Cutting a C₂₀H₁₄ hydrocarbon with four hexagons into fragments: lower bounds in the Hubbard model

The molecule is C₂₀H₁₄, with the SMILES C=CC1=C2C(=CC=C1)C(=C)C1=CC=CC3=C1C2=CC=C3. Its 20 carbons, numbered in that order, have one π orbital each, and the 23 bonds are 1–2–…–8, 9–10, 11–12–…–20, 3–8, 4–17, 5–9, 9–11, 11–16 and 15–20. The Hamiltonian is H = −t Σ hᵢⱼ + U Σ nᵢ↑nᵢ↓, where hᵢⱼ = Σσ (c†ᵢσ cⱼσ + h.c.) hops along a bond. Here t = 1 and U = 4, so energies are in units of t.

We bound E₀, the lowest energy of this finite lattice model with 20 π electrons, using interacting pieces of at most six atoms.

Bounds are rounded outwards (lower ones down, upper ones up, after a tiny safety margin that can shift even round values), unless marked “about”. Gaps and percentages come from the printed numbers.

From above, the best determinant found, which breaks spin symmetry with |n↑ − n↓| up to 0.88, gives −10.575 and a matrix-product state of bond dimension 300 gives E₀ ≤ −12.891, with a hopping energy of −22.0. For a lower bound, put xᵢ = nᵢ − 1 and qᵢ = xᵢ²/2. Since Σxᵢ = 0, the on-site terms equal 4Σqᵢ. If H is cut into pieces, E₀ is at least the sum of their lowest eigenvalues, each taken over all electron numbers N and spins S (Anderson's bound).

Start with the bonds. Each term is shared equally among those of the 23 pieces that contain it. Like pieces share a row.

piece | how many | N, S | energy ≥
−h₁₂ + 4q₁ + 2q₂ | 1 | 2, 0 | −1.0001
−h₂₃ + 2q₂ + (4/3)q₃ | 7 | 2, 0 | −1.3334
−h₃₄ + (4/3)(q₃ + q₄) | 8 | 2, 0 | −1.4416
−h₆₇ + 2(q₆ + q₇) | 6 | 2, 0 | −1.2361
−h₉,₁₀ + (4/3)q₉ + 4q₁₀ | 1 | 2, 0 | −1.0704

So E₀ ≥ −1.0001 − 7×1.3334 − 8×1.4416 − 6×1.2361 − 1.0704 = −30.3537. The pieces' ground states disagree: ⟨q₉⟩ is 0.111 in {9, 10} but 0.171 in {9, 11} (the trial state has 0.121). Moving a little of a term to the piece where it contributes the higher energy raises the sum.

The next table tunes the shares, then adds a free-electron piece that spans the whole graph (its minimum is −Σ|one-electron levels|), and then lets overlapping pieces trade terms Sᵢ·Sⱼ, xᵢxⱼ and longer hops that cancel in the sum. A piece that lies inside a larger one is dropped. A linking piece is a bond that those rings miss, with its neighbours if that makes at most six.

pieces | how many | atoms in each | equal | tuned | free piece | trades | gap/hopping energy | seconds
bonds | 23 | 2 | −30.36 | −30.16 | −22.48 | −22.48 | 44% | 4.7
stars (an atom and its neighbours) | 18 | 3–4 | −17.84 | −15.54 | −15.54 | −15.38 | 11% | 8.2
connected triples | 34 | 3 | −20.08 | −18.26 | −17.66 | −17.60 | 21% | 17
hexagons with linking pieces | 6 | 4–6 | −16.27 | −15.71 | −15.58 | −15.45 | 12% | 18
connected sets of four | 60 | 4 | −20.09 | −15.17 | −15.17 | −14.79 | 8.6% | 140
bonds with all their neighbours | 21 | 4–6 | −17.59 | −14.75 | −14.75 | −14.27 | 6.3% | 100

For the bonds with all their neighbours, the three steps remove 60%, 0% and 10% of the equal shares' gap. The stars end above the hexagons with linking pieces, although the latter have up to six atoms. Without the free piece, the tuned bonds do worse than simply dropping U, which gives about −27.40.

Here is a whole certificate on the stars, with the shares from the column “tuned” rounded. A piece's slack is its mean in the trial state less its bound.

piece | copies | N, S | energy ≥ | slack
−h₁₂ − 0.6h₂₃ + 4(q₁ + q₂) − 0.1q₃ | 1 | 3, 1/2 | −1.080 | 0.037
−0.4h₂₃ − 0.5h₃₄ − 0.7h₃₈ + 4.2q₃ + 0.7q₈ | 1 | tie, 3 to 5 electrons | −1.022 | 0.199
−0.5(h₃₄ + h₄₅ + h₄,₁₇) + 4q₄ | 1 | tie, 2 to 6 electrons | −1.001 | 0.227
−0.3h₃₈ − 0.4h₇₈ − 0.1q₃ + 0.3q₇ + 2.8q₈ | 1 | 2, 0 or 4, 0 | −0.503 | 0.114
−0.5(h₄₅ + h₅₉) − 0.7h₅₆ + 4.1q₅ + 0.7q₆ | 1 | tie, 3 to 5 electrons | −1.119 | 0.222
−0.5(h₄,₁₇ + h₁₆,₁₇) − 0.7h₁₇,₁₈ + 4.1q₁₇ + 0.8q₁₈ | 1 | tie, 3 to 5 electrons | −1.108 | 0.214
−0.3h₅₆ − 0.4h₆₇ − 0.1q₅ + 2.8q₆ + 0.3q₇ | 1 | 2, 0 or 4, 0 | −0.503 | 0.112
−0.5(h₅₉ + h₉,₁₁) − h₉,₁₀ + 4(q₉ + q₁₀) | 1 | tie, 3 to 5 electrons | −1.190 | 0.079
−0.6(h₆₇ + h₇₈) + 0.5(q₆ + q₈) + 3.4q₇ | 1 | 3, 1/2 | −0.917 | 0.144
−0.5(h₉,₁₁ + h₁₁,₁₆) − 0.7h₁₁,₁₂ + 4.1q₁₁ + 0.7q₁₂ + 0.1q₁₆ | 1 | 4, 1 | −1.110 | 0.219
−0.3h₁₁,₁₂ − 0.4h₁₂,₁₃ − 0.1q₁₁ + 2.9q₁₂ + 0.3q₁₃ | 1 | 2, 0 or 4, 0 | −0.494 | 0.127
−0.5(h₁₁,₁₆ + h₁₅,₁₆ + h₁₆,₁₇) + 4q₁₆ | 1 | tie, 2 to 6 electrons | −1.001 | 0.205
−0.6(h₁₂,₁₃ + h₁₃,₁₄) + 0.4q₁₂ + 3.4q₁₃ + 0.8q₁₄ | 1 | 3, 1/2 | −0.897 | 0.142
−0.4h₁₃,₁₄ − 0.3h₁₄,₁₅ + 0.3q₁₃ + 2.6q₁₄ − 0.1q₁₅ | 1 | 2, 0 or 4, 0 | −0.524 | 0.109
−0.7(h₁₄,₁₅ + h₁₅,₂₀) − 0.5h₁₅,₁₆ + 0.6(q₁₄ + q₂₀) + 4.2q₁₅ − 0.1q₁₆ | 1 | 3, 1/2 or 5, 1/2 | −1.271 | 0.245
−0.3h₁₅,₂₀ − 0.4h₁₉,₂₀ − 0.1q₁₅ + 0.3q₁₉ + 2.6q₂₀ | 1 | 2, 0 or 4, 0 | −0.524 | 0.109
−0.3h₁₇,₁₈ − 0.4h₁₈,₁₉ − 0.1q₁₇ + 2.7q₁₈ + 0.3q₁₉ | 1 | 2, 0 or 4, 0 | −0.513 | 0.124
−0.6(h₁₈,₁₉ + h₁₉,₂₀) + 0.5q₁₈ + 3.4q₁₉ + 0.8q₂₀ | 1 | 3, 1/2 | −0.886 | 0.143

So E₀ ≥ −1.080 − 1.022 − 1.001 − 0.503 − 1.119 − 1.108 − 0.503 − 1.190 − 0.917 − 1.110 − 0.494 − 1.001 − 0.897 − 0.524 − 1.271 − 0.524 − 0.513 − 0.886 = −15.663. The slacks add up to 2.771, which is this certificate's gap up to rounding, and 9% of that lies in the piece on {14, 15, 16, 20}. The best entry in the table of all the cuts gives −14.27 ≤ E₀ ≤ −12.891.